Choosing operators to bound an ionization energy: two As–H σ bonds of arsine with its As–H2, As–H3 and As–H4 bonds stretched to 2.40 Å

Arsine (AsH₃, SMILES [AsH3]), with its As–H2, As–H3 and As–H4 bonds stretched from 1.50 to 2.40 Å. We keep 4 electrons in 4 atom-centred combinations of RHF/def2-SVP orbitals, and freeze the other 32. They are 1 = p(As→H3), 2 = s(H3), 3 = p(As→H4), 4 = s(H4).

Let a_p and b_p remove an up and a down electron from orbital p, and E_pq = a_p†a_q + b_p†b_q. Then H = Σ h_pq E_pq + ½ Σ (pq|rs) (E_pq E_rs − δ_qr E_ps) is defined by these rounded integrals, with h_pq = h_qp and (pq|rs) = (qp|rs) = (rs|pq). Any others are set to zero. That can drop small repulsion integrals, apart from their mean field, which we add to h. With that and the rounding, this H is only a model of the active space. Energies are in millihartree.
h11 = −1154, h22 = −1126, h33 = −1154, h44 = −1126, h12 = −90, h13 = −34, h14 = −6, h23 = −6, h24 = −3, h34 = −90
(11|11) = 406, (11|22) = 260, (11|33) = 351, (11|44) = 205, (22|22) = 659, (22|33) = 205, (22|44) = 156, (33|33) = 406, (33|44) = 260, (44|44) = 659
(12|12) = 7, (13|13) = 26, (34|34) = 7
(11|13) = 5, (11|34) = −7, (22|12) = −2, (22|13) = 8, (33|12) = −7, (33|13) = 5, (44|13) = 8, (44|34) = −2
(12|13) = 2, (13|34) = 2

Let E₁ be the lowest energy of this finite-basis H for 4 electrons with total spin 0 (sector 1), and E₂ that for 3 electrons with total spin 1/2 (sector 2), in the same orbitals. To bound E₂ − E₁ we need both energies from both sides. ⟨H⟩ is linear in the moments γ_pq = ⟨E_pq⟩ and Γ(pq|rs) = ⟨E_pq E_rs⟩ − δ_qr γ_ps, the spin-free one- and two-electron reduced density matrices (RDMs). As H is real, we can take the state to be real, with γ_pq = γ_qp and Γ(pq|rs) = Γ(rs|pq) = Γ(qp|sr). Minimizing ⟨H⟩ over all values of the moments that meet a chosen set of necessary conditions is a semidefinite program, and gives a lower bound (the variational 2-RDM method, or bootstrap).

Our operators are the excitations E_pq, the triplet excitations M_pq = √6 b_p†a_q, the singlet pairs S_pq = b_q a_p + b_p a_q, the triplet pairs T_pq = √6 a_q a_p, the hole pairs S† and T†, and c_p = √2 a_p and c†. The square roots only clear fractions. Averaging a state over all directions of its spin leaves γ and Γ unchanged, so we always do so, for trial states too. Then γ and Γ determine the averages of our operators' products. Normal ordering gives
⟨S_pq†S_rs⟩ = Γ(pr|qs) + Γ(ps|qr)
For holes, add 2δ_pq w_rs + 2δ_rs w_pq − δ_ps w_rq − δ_rq w_ps to each Γ(pq|rs), where w = δ − γ.

The N-representability conditions that we impose are:
- Sum rules, two for the number of electrons and one for the total spin: in sector 1, Σ γ_pp = 4, Σ_r Γ(pq|rr) = 3γ_pq and Σ_r Γ(pr|rq) = 0, and in sector 2, Σ γ_pp = 3, Σ_r Γ(pq|rr) = 2γ_pq and Σ Γ(pq|qp) = 0.
- Box bounds: 0 ≤ γ_pp ≤ 2, 0 ≤ Γ(pp|qq) ≤ 4, and any other γ is within ±1 and Γ within ±2.
- ⟨A†A⟩ ≥ 0 for each single operator A above.
- The square O†O has ⟨O†O⟩ ≥ 0 for every real combination O of the operators in a chosen basis, so that their moment matrix ⟨A†B⟩ is positive semidefinite. It has a block for each type of operator, and the constant 1 counts as type E. Complete blocks give the P (S, T), Q (S†, T†) and G (E, M) conditions.

This H is small enough to diagonalize, so we do that first. To make a trial state for each sector, we take the main kets of its exact lowest state, and optimize and round their amplitudes. Each trial state, which we don't normalize, gives an upper bound. In its kets, pq creates the singlet pair a_p†b_q† + a_q†b_p†, pp creates a_p†b_p†, and a lone p creates a_p†.
ψ₁ = 50|12 34⟩ + 26|12 44⟩ + 26|22 34⟩ + 23|11 34⟩ + 23|12 33⟩ + 14|11 44⟩ + 14|22 33⟩ + 12|22 44⟩ + 11|11 33⟩ + 6|13 24⟩ − |11 23⟩ − |14 33⟩
Its energy is U₁ ≈ −3329.422, and its correlation energy, counted from the determinant of its most occupied natural orbitals, is 87. The orbitals hold 0.98, 1.02, 0.98 and 1.02 electrons.

ψ₂ = 20|12 4⟩ − 20|34 2⟩ + 14|11 4⟩ − 14|33 2⟩ + 11|12 3⟩ − 11|34 1⟩ + 8|22 4⟩ − 8|44 2⟩ + 7|11 3⟩ − 7|33 1⟩ + 5|22 3⟩ − 5|44 1⟩ − 2|14 2⟩ + 2|23 4⟩
Its energy is U₂ ≈ −2937.764. The orbitals hold 0.66, 0.84, 0.66 and 0.84 electrons. We also solve each sector with complete blocks beforehand, and use those bounds and the exact energies to decide when to stop.

Each sector's gap is its U minus its lower bound, a gain is a rise of that bound, and the window on E₂ − E₁ is the sum of the two gaps. We use one basis for both sectors. We start with these operators in the basis:
Complete blocks: E, M, T, T†
The bounds are then −3335.18 and −2973.5.

At each step we look for single operators or groups of up to three that would rule out either sector's minimizer, and shortlist them by cheap estimates that use the trial states. We try each candidate by solving both sectors again, and keep the one that narrows the window most per operator. Those that we show or work through are picked afterwards: the winner, the best for each sector alone, and a sample that favours the better ones. We give each with the lowest eigenvalue that its block would have at each sector's minimizer. It can gain only where that is negative. Choices are made before rounding, and ties or very near ties are broken arbitrarily. Gains, losses and computed bounds follow from the rounded gaps, so a very small gain or loss shows as zero. Moments, matrix entries, weights and other diagnostics are each rounded from unrounded values, so they can disagree in the last digits, or show as zero when small. Numbers are computed in floating point unless they are called proved. Proved bounds are rounded outwards, and their differences come from the printed numbers. By the minimizer we mean the optimal moments, taken near their analytic centre if they aren't unique.

The dual solution is a certificate: it writes ⟨H⟩ as the bound plus nonnegative terms, such as weighted squares. A term's slack is its value in ψ, so the slacks add up to the gap and show where the bound, or ψ, falls short. In a tight certificate, an operator's square can therefore have a large weight only if the operator nearly annihilates ψ. A certificate's split into squares isn't unique, so squares that we quote in different places can come from different splits.

Step 1. The gaps are 5.76 and 35.7. We try 16 candidates, and show 7.
The minimizer in sector 2 has Γ(22|22) = 0 (0.06 in ψ₂), Γ(11|22) = 0.40, Γ(12|21) = 0.39 and Γ(12|22) = 0.17. For O = S22 − 0.4 S12,
⟨O†O⟩ = 2Γ(22|22) + 0.16[Γ(11|22) + Γ(12|21)] − 1.6Γ(12|22) = 0.000 + 0.126 − 0.272 = −0.146, against 0.001 in ψ₂.
add | eigenvalue in sector 1 | in sector 2 | gain in sector 1 | in sector 2
S11, S12, S33 | −0.35 | −0.45 | 2.12 | 5.0
S11, S22, S44 | −0.13 | −0.59 | 0.12 | 1.1
S11, S33 | −0.17 | −0.44 | 0.34 | 4.2
S12, S22 | 0.0022 | −0.12 | 0.00 | 6.6
S22, S33 | −0.075 | −0.37 | 0.06 | 0.9
S22, S44 | −0.11 | −0.44 | 0.11 | 0.4
S11†, S12†, S22† | −0.0013 | −0.20 | 0.01 | 3.3
We keep S12 and S22. To see why S22 and S12 go together, note that S22|22 4⟩ = S12|12 4⟩. These kets have amplitudes 8 and 20 in ψ₂, so they cancel in S22 − 0.4 S12. Its square averages to 0.0007 in ψ₂, against 0.12 for S22 alone. The new certificate in sector 2 has S12 in the square of S22 − 0.43 S12, with weight 72.

Step 2. The gaps are 5.76 and 29.11. We try 13 candidates, and show 9.
The minimizer in sector 1 has Γ(13|13) = −0.28 (0.00 in ψ₁; coefficient 26 in ⟨H⟩, counting every term with this moment). For A = S11†, B = S33† and C = S12†,
⟨A†A⟩ = 4 − 4γ11 + 2Γ(11|11) = 0.45
⟨A†B⟩ = 2Γ(13|13) = −0.56, ⟨B†B⟩ = 4 − 4γ33 + 2Γ(33|33) = 0.45
⟨A†C⟩ = −2γ12 + 2Γ(11|12) = −0.84, ⟨B†C⟩ = 2Γ(13|23) = −0.01, ⟨C†C⟩ = 2 − γ11 − γ22 + Γ(11|22) + Γ(12|21) = 1.58
So O = A + 0.7B + 0.4C has ⟨O†O⟩ = −0.54, against 0.27 in ψ₁.
add | eigenvalue 1 | eigenvalue 2 | gain 1 | gain 2
S11 | 0.0012 | −0.14 | 0.00 | 3.01
S11, S33 | −0.46 | −0.55 | 2.14 | 5.05
S11, S33, S34 | −0.50 | −0.55 | 2.44 | 6.13
S11, S33, S44 | −0.57 | −0.76 | 2.20 | 5.36
S13 | 0.0022 | −0.000020 | 0.00 | 0.00
S23 | 0.0022 | −0.00016 | 0.00 | 0.01
S24 | 0.0022 | −0.000062 | 0.00 | 0.00
S33 | −0.28 | −0.34 | 1.18 | 1.00
S11†, S12†, S33† | −0.33 | 0.23 | 2.05 | 0.00
We keep S11 and S33. The operator S11 − 0.9 S12 takes an electron from the antibonding combination of p(As→H3) and s(H3), φ1 − 0.9φ2 (where φ_p is orbital p), which holds only 0.13 electrons. So its square averages to only 0.044 in ψ₂, against 0.33 for S11 alone. The new certificate in sector 2 has S11 in the square of S11 − 0.63 S12 + 0.53 S22 + 0.36 S33, with weight 17, and its cross terms with S11 supply 25 of the coefficient 26 of Γ(13|13) in ⟨H⟩.

Step 3. The gaps are 3.62 and 24.06. We try 13 candidates, and show 7.
The minimizer in sector 2 has Γ(14|14) = −0.09 (0.00 in ψ₂; coefficient 0 in ⟨H⟩), Γ(44|44) = 0 (0.06 in ψ₂), Γ(11|11) = 0.08, Γ(13|14) = 0.00, Γ(33|44) = 0.38, Γ(34|43) = 0.37 and Γ(34|44) = 0.16. For O = S44 + 0.5 S11 − 0.3 S34,
⟨O†O⟩ = 2Γ(44|44) + 0.5Γ(11|11) + 0.09[Γ(33|44) + Γ(34|43)] + 2Γ(14|14) − 1.2Γ(34|44) − 0.6Γ(13|14) = 0.00 + 0.04 + 0.07 − 0.18 − 0.19 + 0.00 = −0.26, against 0.092 in ψ₂.
add | eigenvalue 1 | eigenvalue 2 | gain 1 | gain 2
S13 | −0.0025 | −0.13 | 0.03 | 3.22
S14 | −0.0020 | −0.090 | 0.03 | 1.05
S14, S34, S44 | −0.18 | −0.29 | 0.42 | 8.77
S34 | −0.070 | −0.072 | 0.30 | 1.08
S34, S44 | −0.18 | −0.26 | 0.40 | 8.21
S12†, S22† | −0.0013 | 0.013 | 0.00 | 0.00
S33†, S34†, S44† | 0.0030 | −0.14 | 0.00 | 1.74
We keep S34 and S44. The operator S34 − 1.2 S33 takes an electron from the antibonding combination of s(H4) and p(As→H4), φ4 − 1.2φ3, which holds only 0.13 electrons. So its square averages to only 0.033 in ψ₂, against 0.77 for S34 alone. The new certificate in sector 2 has S34 in the square of S44 − 0.59 S34 + 0.29 S33 + 0.04 S11 + …, with weight 60.

Step 4. The gaps are 3.22 and 15.85. We try 8 candidates, and show 5.
Sector 2. Slack in each block or other part of the certificate, leaving out any that rounds to zero: single operators 1.3, E 9.4, M 3.1, S 1.6, T 0.5.
Sector 2. The off-diagonal moments that lower the minimizer's energy most, relative to ψ₂, are Γ(13|31) = −0.32 (−0.12 in ψ₂; coefficient 26 in ⟨H⟩), γ12 = 0.633 (0.611 in ψ₂; coefficient −180 in ⟨H⟩), γ34 = 0.633 (0.611 in ψ₂; coefficient −180 in ⟨H⟩) and Γ(13|22) = 0.13 (0.25 in ψ₂; coefficient 16 in ⟨H⟩).
The minimizer in sector 2 has Γ(13|31) = −0.32 (−0.12 in ψ₂; coefficient 26 in ⟨H⟩), Γ(11|11) = 0.08, Γ(11|13) = 0.045, Γ(11|33) = 0.32, Γ(13|13) = −0.04, Γ(13|33) = 0.045 and Γ(33|33) = 0.08. For O = S13 − 0.5 S11 − 0.5 S33,
⟨O†O⟩ = [Γ(11|33) + Γ(13|31)] + 0.5Γ(11|11) + 0.5Γ(33|33) − 2Γ(11|13) − 2Γ(13|33) + Γ(13|13) = 0.000 + 0.040 + 0.040 − 0.090 − 0.090 − 0.040 = −0.140, against 0.006 in ψ₂.
add | eigenvalue 1 | eigenvalue 2 | gain 1 | gain 2
S13 | −0.0024 | −0.11 | 0.02 | 2.90
S14 | −0.0017 | −0.045 | 0.02 | 0.56
S23 | −0.0017 | −0.045 | 0.02 | 0.56
S11†, S12†, S22† | −0.000058 | −0.16 | 0.00 | 6.08
S11†, S12†, S33† | −0.026 | 0.36 | 0.23 | 0.00
We keep S13, which takes a singlet pair from p(As→H3) and p(As→H4). Note that S13|34 1⟩ = −0.5 S11|11 4⟩. These kets have amplitudes −11 and 14 in ψ₂, so they cancel in S13 − 0.39 S11. Its square averages to 0.059 in ψ₂, against 0.12 for S13 alone. The new certificate in sector 2 has S13 in the square of S13 − 0.73 S11 − 0.73 S33 + 0.04 S34 + …, with weight 19, and its cross terms with S13 supply 1.5 of the coefficient 4 of Γ(13|34) in ⟨H⟩.

Step 5. The gaps are 3.20 and 12.95. We try 9 candidates, and show 8.
Sector 1. Terms with most slack, taking at most one from each block: the square of E13 + E31 + 0.51 E23 + 0.51 E41 + … with weight 8.2 has 1.1; the square of M33 + 0.8 M12 − 0.8 M34 + 0.76 M44 + … with weight 5.1 has 0.45.
Sector 1. Off the diagonal, the energy is lowered most by Γ(13|31) = −0.63 (−0.58 in ψ₁; coefficient 26 in ⟨H⟩), Γ(13|13) = −0.05 (0.00 in ψ₁; coefficient 26 in ⟨H⟩) and γ13 = 0.012 (0.006 in ψ₁; coefficient −68 in ⟨H⟩).
Sector 2. Terms with most slack: the square of E44 + 0.6 E33 + 0.4 E11 − 1.5 + … with weight 301 has 6.7; the square of M21 + M43 − 0.81 M22 − 0.81 M44 + … with weight 5.1 has 1.7.
The minimizer in sector 2 has Γ(13|31) = −0.30 (−0.12 in ψ₂; coefficient 26 in ⟨H⟩), Γ(12|34) = 0.41 (0.32 in ψ₂; coefficient 0 in ⟨H⟩), Γ(11|33) = 0.34, Γ(14|32) = −0.17, Γ(22|44) = 0.67 and Γ(24|42) = −0.26. For O = S13 − 0.5 S24,
⟨O†O⟩ = [Γ(11|33) + Γ(13|31)] + 0.25[Γ(22|44) + Γ(24|42)] − [Γ(12|34) + Γ(14|32)] = 0.040 + 0.103 − 0.240 = −0.097, against 0.036 in ψ₂.
add | eigenvalue 1 | eigenvalue 2 | gain 1 | gain 2
S14 | −0.0022 | −0.078 | 0.02 | 0.88
S14, S23 | −0.0038 | −0.10 | 0.03 | 1.67
S14, S23, S24 | −0.010 | −0.10 | 0.06 | 1.84
S23 | −0.0022 | −0.078 | 0.02 | 0.88
S24 | −0.00066 | −0.079 | 0.01 | 0.38
S11†, S12†, S22† | 0.0001 | −0.17 | 0.00 | 6.44
S11†, S34†, S44† | −0.026 | 0.0038 | 0.31 | 0.00
S12†, S34†, S44† | 0.0001 | −0.032 | 0.00 | 0.08
We keep S11†, S12† and S22†. The new certificate in sector 2 has S11† in the square of S22† + 0.91 S12† + 0.32 S11†, with weight 35, and its cross terms with S11† supply −41 of the coefficient −180 of γ12 in ⟨H⟩.

Step 6. The gaps are 3.20 and 6.51. We try 15 candidates, and show 8.
Sector 1. Slack by part: E 1.95, M 0.89, S 0.28, T 0.04, T† 0.04.
The minimizer in sector 2 has Γ(13|32) = −0.10 (−0.15 in ψ₂; coefficient 0 in ⟨H⟩) and Γ(13|31) = −0.17 (−0.12 in ψ₂; coefficient 26 in ⟨H⟩). For A = S13, B = S23 and C = S12,
⟨A†A⟩ = Γ(11|33) + Γ(13|31) = 0.088
⟨A†B⟩ = Γ(12|33) + Γ(13|32) = 0.239, ⟨B†B⟩ = Γ(22|33) + Γ(23|32) = 0.46
⟨A†C⟩ = Γ(11|23) + Γ(12|31) = 0.14, ⟨B†C⟩ = Γ(12|23) + Γ(13|22) = 0.47, ⟨C†C⟩ = Γ(11|22) + Γ(12|21) = 0.71
So O = A − 0.7B + 0.3C has ⟨O†O⟩ = −0.071, against 0.040 in ψ₂.
add | eigenvalue 1 | eigenvalue 2 | gain 1 | gain 2
S23 | −0.0022 | −0.067 | 0.02 | 0.31
S13† | 0 | −0.015 | 0.00 | 0.29
S14† | 0.0001 | −0.0010 | 0.00 | 0.02
S23† | −0.00043 | −0.0060 | 0.00 | 0.11
S24† | −0.000018 | −0.0022 | 0.00 | 0.03
S33†, S34† | −0.14 | −0.038 | 0.73 | 0.37
S33†, S34†, S44† | −0.18 | −0.20 | 0.77 | 1.64
S44† | −0.047 | −0.0051 | 0.20 | 0.10
We keep S33†, S34† and S44†.

With 13 operators added, the gaps are 2.431 and 4.87. We stop here, because little is left to gain in this way. Complete blocks would leave 2.171 and 3.95. This is what each of the earlier choices is now worth:
operators | loss in sector 1 if removed | in sector 2
S12, S22 | 0.495 | 7.02
S11, S33 | 0.72 | 7.94
S34, S44 | 0.495 | 7.02
S13 | 0.058 | 3.16
S11†, S12†, S22† | 0.77 | 1.64

The sum-of-squares certificate for the conditions that we chose, rounded to rational numbers and verified in exact arithmetic, proves E₁ ≥ −3331.853. These are some of its main squares:
weight | operator | slack
457 | E44 + 0.61 E33 + 0.39 E11 − 2 + … | 0.17
119 | E33 + 0.94 E11 − 0.24 E34 − 1.86 + … | 0.40
19 | M33 + 0.71 M22 + 0.68 M12 − 0.68 M34 + … | 0.46
9.4 | M12 + M34 + 0.75 M44 + 0.73 M22 + … | 0.31
The sum E33 + E44 counts the electrons in p(As→H4) and s(H4) together, and that number fluctuates much less than its parts: its variance is 0.0003 in ψ₁, against 0.21 for E44 alone.

The sum-of-squares certificate for the conditions that we chose, rounded to rational numbers and verified in exact arithmetic, proves E₂ ≥ −2942.63. These are some of its main squares:
weight | operator | slack
88 | S22 − 0.39 S12 + 0.03 S13 − 0.03 S11 + … | 0.07
81 | E33 + 0.94 E11 + 0.54 E44 − 1.66 + … | 0.92
23 | S44† + 0.9 S34† + 0.3 S33† + 0.04 S12† + … | 0.72
23 | S22† + 0.9 S12† + 0.3 S11† + … | 0.71
Note that S44†|33 2⟩ = −S34†|34 2⟩. These kets have amplitudes −14 and −20 in ψ₂, so they cancel in S44† + 0.7 S34†. Its square averages to 0.10 in ψ₂, against 0.77 for S44† alone.

With the trial states, we have proved −3331.86 ≤ E₁ ≤ −3329.42 and −2942.63 ≤ E₂ ≤ −2937.76, and so 386.79 ≤ E₂ − E₁ ≤ 394.10. In particular, sector 1 is the lower. This holds for this rounded H, and is not a bound for the real molecule. Our earlier diagonalization gave E₂ − E₁ ≈ 391.59.